The π population of O4 in nitroethylene from density matrices under an energy cap

Nitroethylene, C₂H₃NO₂, is the planar all-trans zigzag CH₂–CH(NO₂), numbered 1 to 2 in that order, with N3(O4, O5) on C2. Its chain bonds lie in the yz plane at ±30° to +y, with the even atoms towards +z, and all its angles are 120°, with the zigzag continued by the NO₂ on C2. It has C1–C2 = 1.33, C2–N3 = 1.45, N3–O4 = 1.23 and C–H = 1.09 Å. Ĥ is the Coulomb Hamiltonian of 6 π electrons (32 more are frozen) in 5 orbitals: π₁² π₂² π₃² of Hartree–Fock (RHF) in cc-pVDZ, and the 2 virtual π combinations closest to the STO-3G space. Its rounded integrals define a finite-basis problem, not the continuum one. Energies are in mEh, with totals counted from E(RHF) = −281.519 Eh. The Fock levels are π₁ −714 (53% on N3), π₂ −441 (53% on O5), π₃ −435 (46% on C2), π₄ 111 (31% on N3) and π₅ 276 (40% on C2). Percentages are uncertified weights of orbitals on atoms and, below, of vectors in excitations i → a of the RHF determinant (only the largest are listed).

ψ is the lowest of 50 ¹A′ states (in Cs), and A is the π population of O4, the number of electrons in its atomic orbital. Operators are projected on these states. Atomic orbitals are the valence STO-3G functions, projected on the active orbitals and Löwdin-orthogonalized. Enclose ⟨A⟩ in ψ by semidefinite programs over the 190 elements of the one- and two-electron density matrices, given the electron number N, the spin S and an upper bound U on the energy. Bounds are rounded outwards. Widths are taken from the printed bounds; other table entries, intermediate steps and diagnostics use unrounded values.

The one-electron matrix of A has the rounded eigenvalues 0 (×4), 1. Filling the unrounded ones from either end with 3 pairs gives A₋ = 0 ≤ A ≤ A₊ = 2. Shell by shell, RHF gives 2×0.2112 (π₁) + 2×0.3808 (π₂) + 2×0.1658 (π₃) ≈ 1.516. Every state has ⟨O†O⟩ ≥ 0 for O ~ aa (D), a†a† (Q) and a†a (G), and ⟨O†O + OO†⟩ ≥ 0 for aaa (T1) and a†aa (T2). For O ~ a†a that keep its spin and spatial symmetry, the eigenstate ψ also obeys 10 Brillouin equations ⟨[Ĥ, O]⟩ = 0 (B) and, being the lowest, stability, ⟨[O†, [Ĥ, O]]⟩ ≥ 0 (St). So ⟨A⟩ lies between the extremes of A over all density matrices that pass these tests and have ⟨Ĥ⟩ ≤ U; no gap is needed. With U = −69.18, from full CI, verified dual solutions give these intervals, whose widths are in units of 0.0672, the distance from RHF's 1.5156 to the uncertified true 1.4484:
conditions | largest block | seconds | energy ≥ | ⟨A⟩ | width
D and occupations ≤ 2 | 15 | 0.044 | −1142 | [A₋, A₊] | 30
DQ | 15 | 0.067 | −92 | [1.17, 1.69] | 7.7
DQG | 25 | 0.12 | −70.7 | [1.38, 1.52] | 2.1
DQG + B | 25 | 0.12 | −70.7 | [1.420, 1.477] | 0.85
DQG + T1 + T2 | 125 | 1.3 | −69.187 | [1.4440, 1.4526] | 0.13
DQG + T1 + T2 + B | 125 | 1.3 | −69.187 | [1.4467, 1.4500] | 0.049

B removes 59% of the DQG width. It cannot raise the energy bound, since the relaxed set is closed under orbital rotations. T1 and T2 take the distance from that bound to U from 1.52 to 0.007, for which a square-root law predicts a width of 0.14×√(0.007/1.52) ≈ 0.0095; it is 0.0086. Keeping occupations between 0 and 2, DQG + B gives [1.415, 1.483] without D, [1.28, 1.57] without Q and [1.28, 1.57] without G.

On states of this N and S, with the squares O†O sorted by O's spin, the DQG certificates read, with rounded multipliers, A − 1.38 ⪰ 0.0228(U − Ĥ) + squares, whose mean in ψ includes 45% from singlet G, 23% from singlet Q and 20% from triplet G; and 1.52 − A ⪰ 0.0226(U − Ĥ) + squares, whose mean in ψ includes 46% from singlet G, 25% from triplet G and 15% from singlet Q. DQG's extreme one-electron density matrices (uncertified) differ most in:
element | of A | at the minimum | in ψ | at the maximum
π₂–π₄ | 0.269 | −0.018 | 0.024 | 0.066
π₃–π₄ | 0.177 | −0.100 | −0.077 | −0.028
π₁–π₄ | 0.2 | −0.092 | −0.061 | −0.039
π₂–π₅ | 0.142 | −0.023 | −0.001 | 0.011
The minimum has |⟨[Ĥ, O]⟩| = 46 for the rotation of π₂ into π₄, and a violated doublet T2 condition, led by a†(π₄) a(π₅) a(π₃). The maximum has |⟨[Ĥ, O]⟩| = 44 for the rotation of π₂ into π₄, and a violated doublet T2 condition, led by a†(π₄) a(π₅) a(π₃).

Looser caps give these intervals, beside the extremes over genuine states under the same cap:
cap U | all ¹A′ states (uncertified) | DQG | DQG + B | DQG + B + St
none | – | [A₋, A₊] | [0.03, 2.00] | [0.60, 1.86]
0 (RHF) | [1.02, 1.87] | [1.01, 1.88] | [1.21, 1.64] | [1.21, 1.63]
−66.2 (CISD) | [1.35, 1.54] | [1.33, 1.57] | [1.398, 1.496] | [1.398, 1.496]
−69.18 (full CI) | [1.4457, 1.4510] | [1.38, 1.52] | [1.420, 1.477] | [1.420, 1.477]

Under the RHF and CISD caps, DQG + B gives a narrower interval than perfect knowledge of which density matrices belong to states would. With no cap, B and St leave 63% of DQG's interval, and B alone 98%. The RHF value, 1.515597, is first excluded by DQG + B, and DQG + T1 + T2 + B proves that correlation in this space lowers ⟨A⟩ by 0.0655 to 0.0689.